The mixture A₂₀B₅ in a two-dimensional trap, with Gaussian forces

20 bosons A of mass 1 and five bosons B of mass 2 move in ℝ², each with p²/2m + ½mx² (ħ = ω = 1). A pair at distance r has V = 0 for AA, V = −0.6 exp(−r²/4) for AB and V = −0.4 exp(−r²/4) for BB. E is the ground-state energy.

Bounds, including those on the pairs' levels, are rounded outwards (lower ones down, upper ones up). The gap and percentages come from the printed numbers.

The total mass is 20 + 10 = 30. Post's identity makes H − 1 a sum of pair terms ½wp² + ½kr² + V, with k = mm′/30 and w = (m + m′)²/(30mm′). Bazley's projection certifies their levels.
pair | number | k | w | √(wk) | first order | level ≥
AA | 190 | 1/30 | 2/15 | 0.06667 | 0.0667 + 0 | 0.0666
AB | 100 | 1/15 | 3/20 | 0.1000 | 0.1000 − 0.4364 | −0.3806
BB | 10 | 2/15 | 2/15 | 0.1333 | 0.1333 − 0.3200 | −0.1987
So E ≥ 1 + 190 × 0.0666 − 100 × 0.3806 − 10 × 0.1987 = −26.3930.

The internal kinetic energy of A₂₀ and B₅ can be reshared, since any normalized mix of pᵢ − P/N, pⱼ − P′/N′ and two species' relative momentum is conjugate to r, with P and P′ their total momenta. A share s from N bosons of total mass M gives like pairs w = 4s/M, and n unlike pairs √w = Σ√(s(N − 1)²/Mn) + √((M + M′)²/30MM′n). A gives 0.34 (was 2/3) to AA and 0.66 (was 1/3) to AB; B gives 0.78 (was 2/3) to AB and 0.22 (was 1/3) to BB (0.27 s to optimize).
pair | w, rounded down | √(wk) | first order | level ≥
AA | 0.34 × 1/5 ≥ 0.068000 | 0.04761 | 0.0476 + 0 | 0.0476
AB | [√(0.66 × 361/2000) + √(0.78 × 2/125) + √(3/2000)]² ≥ 0.24561 | 0.1280 | 0.1280 − 0.4054 | −0.3244
BB | 0.22 × 2/5 ≥ 0.088000 | 0.1083 | 0.1083 − 0.3325 | −0.2351
Now E ≥ 1 + 190 × 0.0476 − 100 × 0.3244 − 10 × 0.2351 = −24.7470.

From above take exp(−½Σar²), with a = 0.037 for AA, 0.13 for AB and 0.2 for BB. A pair has ⟨r²⟩ = R and ⟨exp(−r²/4)⟩ = (1 + R/4)^(−1), where R is its resistance in a network of conductances a. Modes within A have stiffness 20 × 0.037 + 5 × 0.13 = 1.39 and within B have stiffness 20 × 0.13 + 5 × 0.2 = 3.6. Energies are rounded up.
pair | R | (1/2)a(1/m + 1/m′) | (1/2)kR | ⟨V⟩ | all such pairs
AA | 2/1.39 ≈ 1.43885 | 0.037000 | 0.023981 | 0 | 11.586390
AB | (19/20)/1.39 + (4/5)/3.6 + 1/13.00 ≈ 0.9826 | 0.097500 | 0.032754 | −0.481676 | −35.142200
BB | 2/3.6 ≈ 0.55556 | 0.100000 | 0.037038 | −0.351219 | −2.141810
With the centre of mass, E ≤ −24.6976.

So −24.7470 ≤ E ≤ −24.6976. The gap 0.0494 is 0.096% of the trial state's Σ|⟨V⟩| = 51.7, and resharing closed 97% of Post's. Gaussians of the unrounded widths overshoot the reshared levels by totals of 0.0021 for AA, 0.0458 for AB and 0.0012 for BB, leaving 0.0003 for the trial state's extra kinetic energy and rounding.

Changing only AB gives:
V for AB | A's share to AB | Post | reshared | upper
0.6 exp(−r²/4) | 0.2 | 52.747 | 53.244 | 59.162
−0.3 exp(−r²/4) | 0.54 | −1.533 | −0.998 | −0.959
−1.2 exp(−r²/4) | 0.78 | −78.403 | −74.214 | −74.134